Barta's bound for the XY model on a 13-site fragment of the triangular lattice

For 13 spins 1/2, H = Σ (−SᵢˣSⱼˣ − SᵢʸSⱼʸ) over 18 bonds: 1–3, 1–4, 2–5, 2–6, 3–4, 4–5, 4–7, 5–6, 5–7, 7–9, 7–10, 8–9, 8–12, 9–10, 9–12, 10–11, 10–13, 11–13. Bound the lowest energy E with total Sᶻ = 1/2, and the step from E to the lowest energy with Sᶻ = 3/2.

Bounds are rounded outwards (lower ones down, upper ones up) unless marked “about”, and the stars' minima are rounded down. Errors and the step's range come from the printed bounds.

Every exchange element is −1/2, though the graph has odd loops, so E ≥ min Hψ/ψ for any ψ > 0 on the 1716 configurations with 6 spins down. If a counts antiparallel bonds, ψ = 1 has Hψ/ψ = −0.5a. As a is at most 12 and averages 18×2×6×7/(13×12) = 126/13, −6 ≤ E ≤ −4.846.

Take ψ = tᵃ with t = 1.14. Exchanging an antiparallel bond's spins adds −½t^(the change in a) to the diagonal energy. The worst configuration at each a:
a | configurations | down spins of the worst | Hψ/ψ
12 | 500 | {1,2,4,7,8,11} | −½(10 + 2t⁻²) ≥ −5.770
10 | 630 | {1,2,3,7,9,10} | −½(5t² + 5) ≥ −5.749
8 | 424 | {1,4,5,7,9,10} | −½(7t² + 1) ≥ −5.049
6 | 148 | {1,3,4,7,9,10} | −½(2t⁴ + 4t²) ≥ −4.289
4 | 12 | {1,3,4,8,9,12} | −½(2t⁴ + 2t²) ≥ −2.989
2 | 2 | {1…6} | −½(2t⁴) ≥ −1.689
So E ≥ −5.770. Raising t worsens the row a = 10, and lowering it a = 12. Numerically, those values of a hold 26% and 70% of the true state's weight.

For comparison, a star of d bonds with Sᶻ = m has its lowest level at −Δ/4 − ½√((d+1)²/4 + (Δ² − 1)m²) if |m| ≤ (d − 1)/2, where Δ = 0 is the zz coupling. Its polarized states, at Δd/4, lie higher. H is half the sum of the stars of 2 and 4 bonds around every site, with the minima −½√(1.5² − 1×0.5²) and −½√(2.5² − 1×0.5²), so E ≥ ½(−8×0.708 − 5×1.225) = −5.8945.

The eigenvector certifies −5.41942 ≤ E ≤ −5.41941. Barta's and Rayleigh's bounds, each optimized, with parameters counted after symmetry and errors relative to that upper end:
  tᵃ (1 parameter): −5.766 (6.4%) and −5.267 (2.8%)
  a factor per bond and site (6 parameters): −5.609 (3.5%) and −5.397 (0.41%)
  + pairs at distance 2 (8 parameters): −5.491 (1.3%) and −5.4116 (0.14%)
  + all pairs (9 parameters): −5.467 (0.88%) and −5.41842 (0.018%)
Rayleigh's best t is about 1.288, and at its unrounded value Barta's bound is about −6.6.

With 5 spins down, such functions give [−5.257, −5.1884]. So by them alone the step lies between −5.257 + 5.41842 = 0.16142 and −5.1884 + 5.467 = 0.2786. That sector's eigenvector certifies [−5.18928, −5.18927], and the two eigenvectors narrow the difference to [0.23013, 0.23015].